Three spin-½ fermions on a ring with a lattice of two wells

Three spin-½ fermions (ħ = m = 1) move in the continuum on a ring of circumference 16, with −8 ≤ x ≤ 8, in the potential v(x) = −2 cos(πx/4). They have the Gaussian repulsion w(r) = 4 exp(−4r²) along the chord r = (16/π)|sin(πΔx/16)|. E is the lowest doublet without flux. What does a flux Φ of half a quantum do?

Bounds, including those on one-particle levels, are rounded outwards (lower ones down, upper ones up). Gaps come from the printed numbers.

The lowest one-particle levels are:
Φ | orbital | free wavenumber | energy to first order in v | certified at least
0 | 1 | 0 | 0 + 0 | −1.465
0 | 2, 3 | ±(1/8)π | 0.077 + 0 ± 1.000 | −1.465, −0.438
0 | 4, 5 | ±(1/4)π | 0.308 + 0 ± 0 | −0.438, 0.490
0 | 6, 7 | ±(3/8)π | 0.694 + 0 ± 0 | 0.496, 1.272
½ | 1, 2 | ±(1/16)π | 0.019 + 0 ± 0 | −1.465, −1.465
½ | 3, 4 | ±(3/16)π | 0.173 + 0 ± 0 | −0.438, −0.438
Dropping w gives E ≥ −2 × 1.465 − 1.465 = −4.395.

A preliminary trial state gives E ≤ −3.5. Bazley's inequality w ≥ P[P(w + c)⁻¹P]⁻¹P − c holds for any projection P and shift c > 0. If P keeps the orbital products with energy under the cutoff −3.5 + 3c, all others stay at or above −3.5, and a finite matrix gives the bound. Projected singly, the pairs in the orbitals (1,1,2), even or odd under exchange, would trade means for harmonic means:
pair | number | ⟨w⟩ | 1/⟨1/(w + 0.02)⟩ − 0.02
(1,1) even | 1 | 0.679 | 0.012
(1,2) odd | 1.5 | 0.6789874044 − 0.6789874043 ≈ 0.0000000001 | 7×10⁻¹²
(1,2) even | 0.5 | 0.6789874044 + 0.6789874043 ≈ 1.3579748087 | 0.0576522709
First order is about −4.395 + 0.679 + 1.5 × 0.0000000001 + 0.5 × 1.3579748087 ≈ −3.037. The cutoff −3.44 keeps two doublets and gives −4.337. The best trial state's main configurations in the first eight orbitals have these uncertified weights.
orbitals | energy | in that matrix's lowest state | in the best trial state
(1,1,2) | −2 × 1.465 − 1.465 = −4.395 | 1.0000 | 0.8219
(1,2,5) | −1.465 − 1.465 + 0.490 = −2.440 | left out | 0.0640
(1,3,4) | −1.465 − 0.438 − 0.438 = −2.341 | left out | 0.0371
(2,4,4) | −1.465 − 2 × 0.438 = −2.341 | left out | 0.0186
(2,3,3) | −1.465 − 2 × 0.438 = −2.341 | left out | 0.0186
(1,1,6) | −2 × 1.465 + 0.496 = −2.434 | left out | 0.0107
(2,2,6) | −2 × 1.465 + 0.496 = −2.434 | left out | 0.0107
all others | – | under 0.0005 | 0.0184

Rayleigh–Ritz gives upper bounds, and gaps are relative to w's effect, 0.860.
c | cutoff | states | lower | upper | gap | time
0.02 | −3.44 | 2 | −4.34 | −3.03 | 152% | 50 ms
0.3 | −2.6 | 10 | −4.05 | −3.21 | 98% | 50 ms
0.5 | −2 | 26 | −3.84 | −3.46 | 44% | 60 ms
1 | −0.5 | 80 | −3.69 | −3.48 | 24% | 90 ms
2 | 2.5 | 364 | −3.588 | −3.525 | 7.3% | 0.18 s
3 | 5.5 | 907 | −3.559 | −3.535 | 2.8% | 0.81 s
So −3.559 ≤ E ≤ −3.535. The trial state has ⟨Σw⟩ ≈ 0.456 and largest natural occupations 1.819, 0.962, 0.083, 0.083.

The same method encloses the other states.
state | bound without w | main orbitals and weight | lower | upper | minus E
lowest quartet at Φ = 0 | −3.368 | (1,2,3), 99% | −3.2477 | −3.2418 | [0.2873, 0.3172]
lowest doublet at Φ = ½ | −4.395 | degenerate | −3.560 | −3.535 | [−0.025, 0.024]
lowest quartet at Φ = ½ | −3.368 | degenerate | −3.2474 | −3.2416 | [0.2876, 0.3174]
These enclosures do not resolve the ground state's shift. The ground state is a doublet at both fluxes.

Other repulsions give:
w | ground state at Φ = 0 | at Φ = ½ | shift
0.4 exp(−4r²) | doublet [−4.2666, −4.2630] | doublet [−4.2665, −4.2631] | [−0.0035, 0.0035]
exp(−4r²) | doublet [−4.103, −4.085] | doublet [−4.103, −4.085] | [−0.018, 0.018]
2 exp(−4r²) | doublet [−3.883, −3.842] | doublet [−3.884, −3.841] | [−0.042, 0.042]
6 exp(−4r²) | doublet [−3.412, −3.350] | doublet [−3.409, −3.352] | [−0.059, 0.060]